Choosing moments to bound the energy of a seven-site cluster with 10 bonds in the Hubbard model

The seven sites have one orbital each, and the 10 bonds are 1–2–…–7, 1–6, 1–7, 2–5 and 3–6. The Hamiltonian is H = −t Σ hᵢⱼ + Σ εᵢnᵢ + U Σ nᵢ↑nᵢ↓, where hᵢⱼ = Σσ (c†ᵢσ cⱼσ + h.c.) hops along a bond. Here t = 1 and U = 8, so energies are in units of t. The site energy εᵢ is 2 on site 1, and 0 elsewhere.

E₀ is the lowest energy of this finite lattice model with five electrons. Which of 11 families of constraints raise a lower bound on it most?

Bounds are rounded outwards (lower ones down, upper ones up), and in the table of candidates, shares between 1.5% and 2% are rounded down. Unless stated otherwise, gaps and percentages come from the printed numbers.

The one-electron levels are −2.7801, −1.0597, −0.1448, 0, 0.7103, 2.0401 and 3.2343, so five free electrons leave an open shell, with one in the orbital at −0.1448, at a total of −7.82. With the interaction, the best determinant found gives E₀ ≤ −3.788, and a Lanczos vector of spin 1/2 over 735 determinants gives E₀ ≤ −4.581. Their difference, 0.793, serves as the correlation energy.

A ground state chosen with total Sᶻ = ½ makes the matrix ⟨A†B⟩ positive semidefinite for A, B in any list of operators, and has ⟨A†(Σnᵢ − 5)⟩ = ⟨A†(Sᶻ − ½)⟩ = 0, so the least ⟨H⟩ under these conditions is a lower bound. The first list has 1, cᵢσ, nᵢ, nᵢ↑nᵢ↓, cᵢ↑cᵢ↓, the spins Sᵢ and their adjoints. Operators that lead to an impossible sector are set to annihilate the state. Averaging over the symmetry (3↔5) leaves 223 unknown moments, and the bound is −7.825, which up to rounding is no better than dropping the interaction. No state has the optimal moments found. They make site 7 empty, single and double with probabilities p₀ = 0.037, p₁ = 0.963 and p₂ = 0.000, for which Cauchy–Schwarz limits √(⟨h₁₇⟩² + ⟨h₆₇⟩²) to √(8p₁)(√p₀ + √p₂) = 0.53, yet they have √(0.892² + 1.593²) = 1.83.

At site 1 the equations of motion are
  [c₁↑, H] = 2c₁↑ − c₂↑ − c₆↑ − c₇↑ + 8n₁↓c₁↑,
  [n₁↓c₁↑, H] = 10n₁↓c₁↑ − (n₁↓c₂↑ − S⁻₁c₂↓ + c†₂↓c₁↑c₁↓) − (n₁↓c₆↑ − S⁻₁c₆↓ + c†₆↓c₁↑c₁↓) − (n₁↓c₇↑ − S⁻₁c₇↓ + c†₇↓c₁↑c₁↓).
They suggest some of these 11 candidates, each taken together with adjoints, spin-rotated images and i ↔ j:
- Hubbard operators: nᵢ↓cᵢ↑ on the 7 sites
- spin-flip hops: c†ᵢ↑cⱼ↓ on the 10 bonds
- singlet pairs: cᵢ↑cⱼ↓ − cᵢ↓cⱼ↑ on the 10 bonds
- spin-dressed electrons: Sᶻᵢcⱼ↑ + S⁻ᵢcⱼ↓ on the 10 bonds
- charge-dressed electrons: nᵢcⱼ↑ on the 10 bonds
- pair-dressed holes: c†ⱼ↓cᵢ↑cᵢ↓ on the 10 bonds
- spin-3/2 operators: S⁺ᵢcⱼ↓ on the 10 bonds
- distant spin dressings: Sᶻᵢcₖ↑ + S⁻ᵢcₖ↓ on the 9 pairs i, k two bonds apart
- two-site density matrices: ρ ⪰ 0 on the 10 bonds
- three-site density matrices: ρ ⪰ 0 on the 18 connected triples
- stationarity conditions: ⟨[H, A†B]⟩ = 0, true of any eigenstate, for A and B of the form cᵢ↑ or nᵢ↓cᵢ↑

Each round tries every candidate left. The table gives the share of the remaining gap that it closes, and the best is kept. A row ends when its family is kept, and too large means over 3500 moments. We stop after six rounds. Figures for sets whose bounds aren't printed use unrounded values.

candidate | round 1 | round 2 | round 3 | round 4 | round 5 | round 6
Hubbard operators | 62%
spin-flip hops | 3% | 0% | 1.5% | 1% | 0.1% | <0.1%
singlet pairs | 17% | 0.1% | 0% | 0% | 0.1% | 0.3%
spin-dressed electrons | 0% | 53%
charge-dressed electrons | 11% | 21% | 12% | 16% | 11% | too large
pair-dressed holes | 37% | 7% | 7% | 6% | 12%
spin-3/2 operators | 0% | 2% | 17% | 7% | 7% | too large
distant spin dressings | 0% | 43% | 41%
two-site density matrices | 35% | 15% | 2% | 3% | 0% | 0%
three-site density matrices | 58% | 47% | 28% | 21%
stationarity conditions | 0% | 2% | 1% | 0.4% | 4% | 5%

round | added | moments | largest block | seconds for the kept set | E₀ ≥ | gap/correlation energy
1 | Hubbard operators | 317 | 17 | 0.06 | −5.822 | 156%
2 | spin-dressed electrons | 777 | 26 | 0.3 | −5.160 | 73%
3 | distant spin dressings | 1468 | 39 | 2.3 | −4.923 | 43%
4 | three-site density matrices | 2824 | 39 | 14 | −4.851 | 34%
5 | pair-dressed holes | 3387 | 53 | 19 | −4.818 | 30%
6 | stationarity conditions | 3429 | 53 | 23 | −4.806 | 28%

The spin-dressed electrons work together with the Hubbard operators: they raise the bound by under 0.001 in round 1, but by 0.662 in round 2. Once the Hubbard operators are in, the gain from pair-dressed holes falls from 1.190 to 0.082. Leaving one family out of the final set multiplies its gap by 2.8 (Hubbard operators), 1.68 (spin-dressed electrons), 1.58 (distant spin dressings), 1.41 (three-site density matrices), 1.15 (pair-dressed holes) and 1.05 (stationarity conditions).

Here are some uncertified moments of the optima found, beside the symmetry-averaged trial state's. Spin correlations are left out where the energy needn't fix them yet.

moment | round 1 | round 2 | round 6 | trial state
⟨n₁⟩ | 0.343 | 0.360 | 0.374 | 0.404
⟨n₂⟩ | 0.851 | 0.786 | 0.810 | 0.881
⟨n₃⟩ | 0.813 | 0.764 | 0.729 | 0.647
⟨n₄⟩ | 0.781 | 0.777 | 0.757 | 0.753
⟨n₆⟩ | 0.683 | 0.753 | 0.784 | 0.823
⟨n₇⟩ | 0.715 | 0.795 | 0.818 | 0.844
⟨n₁↑n₁↓⟩ | 0.002 | 0.005 | 0.007 | 0.009
⟨n₂↑n₂↓⟩ | 0.013 | 0.016 | 0.016 | 0.021
⟨n₃↑n₃↓⟩ | 0.015 | 0.015 | 0.015 | 0.011
⟨n₄↑n₄↓⟩ | 0.010 | 0.012 | 0.013 | 0.024
⟨n₆↑n₆↓⟩ | 0.019 | 0.028 | 0.033 | 0.041
⟨n₇↑n₇↓⟩ | 0.007 | 0.020 | 0.024 | 0.031
⟨h₁₂⟩ | 0.584 | 0.474 | 0.461 | 0.400
⟨h₁₆⟩ | 0.700 | 0.782 | 0.791 | 0.827
⟨h₁₇⟩ | 0.795 | 0.813 | 0.815 | 0.871
⟨h₂₃⟩ | 0.666 | 0.665 | 0.586 | 0.497
⟨h₃₄⟩ | 0.814 | 0.724 | 0.725 | 0.837
⟨h₃₆⟩ | 0.523 | 0.490 | 0.442 | 0.402
⟨h₆₇⟩ | 1.062 | 0.943 | 0.965 | 1.009
⟨S₁·S₂⟩ | – | −0.038 | −0.013 | −0.015
⟨S₁·S₆⟩ | – | −0.100 | −0.101 | −0.096
⟨S₁·S₇⟩ | – | −0.091 | −0.095 | −0.132
⟨S₂·S₃⟩ | – | −0.131 | −0.084 | −0.077
⟨S₃·S₄⟩ | – | −0.110 | −0.077 | −0.170
⟨S₃·S₆⟩ | – | −0.113 | −0.039 | −0.040

With the multipliers checked in interval arithmetic, the families kept give −4.806 ≤ E₀ ≤ −4.581. For other values of U, here is the bracket with the first list and Hubbard operators, and the share of it that one more family closes. Families that would need 1800 moments or more in the original model are left out.

U | −8 | −2 | 1 | 2 | 4 | 16
E₀ ≤ | −19.826 | −10.013 | −7.020 | −6.385 | −5.498 | −3.986
E₀ ≥ | −21.198 | −10.425 | −7.127 | −6.729 | −6.281 | −5.428
spin-flip hops | 4% | 7% | 0% | 0% | 0% | 0%
singlet pairs | 0% | 0% | 0% | 0% | <0.1% | 0.1%
spin-dressed electrons | 18% | 19% | 56% | 56% | 56% | 54%
charge-dressed electrons | 37% | 34% | 24% | 21% | 20% | 25%
pair-dressed holes | 23% | 26% | 15% | 12% | 8% | 4%
spin-3/2 operators | 7% | 4% | 4% | 3% | 3% | 2%
distant spin dressings | 14% | 33% | 63% | 60% | 53% | 32%
two-site density matrices | 26% | 18% | 6% | 11% | 13% | 20%
stationarity conditions | 3% | 3% | 4% | 4% | 3% | 2%